Electrons at fillings 1/5, 1/3 and 1/2 of the n = 2 Landau level, with bare Coulomb repulsion

Spin-polarized electrons on the infinite plane are confined to the n = 2 Landau level, with ν particles per flux quantum. Lengths are in magnetic lengths ℓ, and energies in e²/ℓ. The pair potential is v(r) = 1/r, with transform v̂(k) = 2π/k. The level's form factor is F = 1 − x + (1/8)x², with x = k². We bound ε, the least interaction energy per particle less the uniform mean field, in this projected model.

Bounds are rounded outwards: lower ones and their terms down, and upper ones (the trial states' energies) up. Gaps and percentages come from the printed numbers.

The guiding centres Rⱼ have a structure factor s = ⟨|Σⱼ exp(ik·Rⱼ)|²⟩/N ≥ 0, averaged over angles and without the mean density's peak. Write x = k² and [f] = ∫s f exp(−x/2) dx. A particle has on average aₘ = 2ν − 2(−1)ᵐ + [Lₘ] ≥ 0 partners of relative angular momentum m, with Laguerre's Lₘ(x). The statistics make aₘ = 0 for even m. With U = (1 − x + (1/8)x²)²/(2√x), ε = ε₀ + [U]/2, where ε₀ = −½∫U exp(−x/2) dx = −0.40146, rounded down. Since s ≥ 0, any W ≤ U has [W] ≤ [U]. A certificate is a W whose moment the constraints bound from below. Interval arithmetic proves each inequality for all x > 0.

Those are the pair constraints. For three-fermion operators O, ⟨O†O + OO†⟩ ≥ 0 gives matrix conditions on the same unknowns. T2 is for a pair with odd m and a hole with angular momentum j about it, up to some m + j. Its diagonal is aₘ/4 + [ψ] ≥ 1, where ψ = 2(i!/(i + l)!) xˡ Lᵢ⁽ˡ⁾(x)² exp(−x/2), i = min(m, j) and l = |m − j|. T1 is for three particles, up to some total angular momentum, and starts with 3a₁ + a₃ ≥ 16 − 16/(3ν).

ν = 1/5. Use T2 for m = 3 and j = 2, with ψ = (2/3)x(3 − 3x + (1/2)x²)² exp(−x/2). The optimum with pair constraints alone violates it, with a₃/4 + [ψ] = 0.983.
W = 0.0854L₀ + 0.0402L₂ + 0.024775L₃ + 0.068L₄ + 0.0114L₅ + 0.0231ψ = 0.229775 − 0.483725x + 0.636525x²/2 − 0.410775x³/6 + 0.125x⁴/24 − 0.0114x⁵/120 + 0.0231ψ ≤ U

x | 0.5 | 1.2 | 2 | 4.1 | 6.8 | 10 | 15
U | 0.1996 | 0.0002 | 0.0884 | 0.2463 | 0.0001 | 1.937 | 25.76
W | 0.0751 | 9×10⁻⁶ | 0.0793 | 0.2462 | −0.0007 | 1.889 | 25.69

So [W] = 0.33795 − 0.45955ν + 0.019a₃ + 0.0114a₅ + 0.0231(a₃/4 + [ψ] − 1), and ε ≥ −0.40146 + 0.12302 = −0.27844.

ν = 1/3. Use T2 for m = 1 and j = 1, with ψ = 2(1 − x)² exp(−x/2). The optimum with pair constraints alone violates it, with a₁/4 + [ψ] = 0.908.
W = 0.0536L₀ + 0.014625L₁ + 0.0322L₂ + 0.0545L₄ + 0.0077L₅ + 0.0585ψ = 0.162625 − 0.335525x + 0.4362x²/2 − 0.295x³/6 + 0.093x⁴/24 − 0.0077x⁵/120 + 0.0585ψ ≤ U

x | 0.5 | 1.3 | 2 | 4 | 5.7 | 10 | 14.2
U | 0.1996 | 0.0035 | 0.0884 | 0.2500 | 0.0854 | 1.937 | 19.12
W | 0.0663 | 0.0033 | 0.0736 | 0.2323 | 0.0847 | 1.848 | 19.12

So [W] = 0.29445 − 0.32525ν + 0.0077a₅ + 0.0585(a₁/4 + [ψ] − 1), and ε ≥ −0.40146 + 0.09301 = −0.30845.

ν = 1/2. Use T2 for m = 1 and j = 1, with ψ = 2(1 − x)² exp(−x/2). The optimum with pair constraints alone violates it, with a₁/4 + [ψ] = 0.822.
W = 0.053L₀ + 0.014L₁ + 0.032L₂ + 0.054L₄ + 0.007L₅ + 0.056ψ = 0.16 − 0.329x + 0.426x²/2 − 0.286x³/6 + 0.089x⁴/24 − 0.007x⁵/120 + 0.056ψ ≤ U

x | 0.5 | 1.3 | 2 | 4 | 5.8 | 10 | 15.7
U | 0.1996 | 0.0035 | 0.0884 | 0.2500 | 0.0735 | 1.937 | 32.76
W | 0.0648 | 0.0032 | 0.0713 | 0.2274 | 0.0724 | 1.814 | 32.71

So [W] = 0.292 − 0.32ν + 0.007a₅ + 0.056(a₁/4 + [ψ] − 1), and ε ≥ −0.40146 + 0.06600 = −0.33546.

Upper bounds come from Hartree–Fock states. Uniform occupation gives νε₀, and each density wave adds its direct energy less its exchange.

State | ν = 1/5 | ν = 1/3 | ν = 1/2
uniform occupation | −0.0802 | −0.1338 | −0.2007
stripes | −0.2297 (period 6.2) | −0.2706 (period 6.2) | −0.3073 (period 6.2)
triangular Wigner crystal | −0.2496 | −0.2559 | −0.2896
triangular crystal of 2-particle bubbles | −0.2409 | −0.2807 | −0.2984
triangular crystal of 3-particle bubbles | −0.1913 | −0.2745 | −0.3068
triangular crystal of 4-particle bubbles | – | −0.2499 | −0.3051

Optimized lower bounds follow, first from the pair constraints up to a given m, and last with one group of them left out.

Constraints | ν = 1/5 | ν = 1/3 | ν = 1/2 | Time
s ≥ 0 alone | −0.4015 | −0.4015 | −0.4015 | –
m ≤ 1 | −0.4015 | −0.4015 | −0.4015 | 0.1 s
m ≤ 3 | −0.4015 | −0.4015 | −0.4015 | 0.2 s
m ≤ 5 | −0.2831 | −0.3122 | −0.3401 | 0.08 s
m ≤ 7 | −0.2750 | −0.3095 | −0.3395 | 0.1 s
m ≤ 11 | −0.2746 | −0.3090 | −0.3393 | 0.1 s
m ≤ 15 | −0.2745 | −0.3088 | −0.3392 | 0.1 s
m ≤ 19 | −0.2744 | −0.3088 | −0.3392 | 0.2 s
pairs and T1 to 15 | −0.2744 | −0.3088 | −0.3287 | 0.3 s
pairs and T2 to 4 | −0.2744 | −0.3061 | −0.3345 | 0.1 s
pairs and T2 to 10 | −0.2737 | −0.3035 | −0.3292 | 0.4 s
pairs and T1 to 15 and T2 to 16 | −0.2727 | −0.3011 | −0.3259 | 1.2 s
m ≤ 19 without the statistics' zeros | −0.2745 | −0.3095 | −0.3398 | –
m ≤ 19 without aₘ ≥ 0 | −0.3023 | −0.3189 | −0.3395 | –

With gaps relative to the best trial state's gain over uniform occupation:
At ν = 1/5, −0.2727 ≤ ε ≤ −0.2496 (14%); T1 and T2 close 6.9% of the gap that pairs leave.
At ν = 1/3, −0.3011 ≤ ε ≤ −0.2807 (14%); T1 and T2 close 27% of the gap that pairs leave.
At ν = 1/2, −0.3259 ≤ ε ≤ −0.3073 (17%); T1 and T2 close 42% of the gap that pairs leave.

The first amplitudes at the relaxations' optima are uncertified, and 0 means under 0.0005.

m | 1 | 3 | 5 | 7
pseudopotential Vₘ | 0.360 | 0.315 | 0.259 | 0.205
ν = 1/5: aₘ with pair constraints | 0.07 | 0 | 0 | 0
with T1 and T2 | 0.17 | 0 | 0 | 0.66
in the best trial state | 0.01 | 0.17 | 0.71 | 1.39
ν = 1/3: aₘ with pair constraints | 1.24 | 0 | 0 | 1.66
with T1 and T2 | 1.20 | 0.20 | 0.16 | 2.53
in the best trial state | 1.04 | 0.38 | 1.08 | 1.63
ν = 1/2: aₘ with pair constraints | 2.11 | 0.88 | 0 | 5.42
with T1 and T2 | 1.86 | 1.27 | 1.02 | 2.76
in the best trial state | 1.96 | 1.29 | 1.61 | 1.96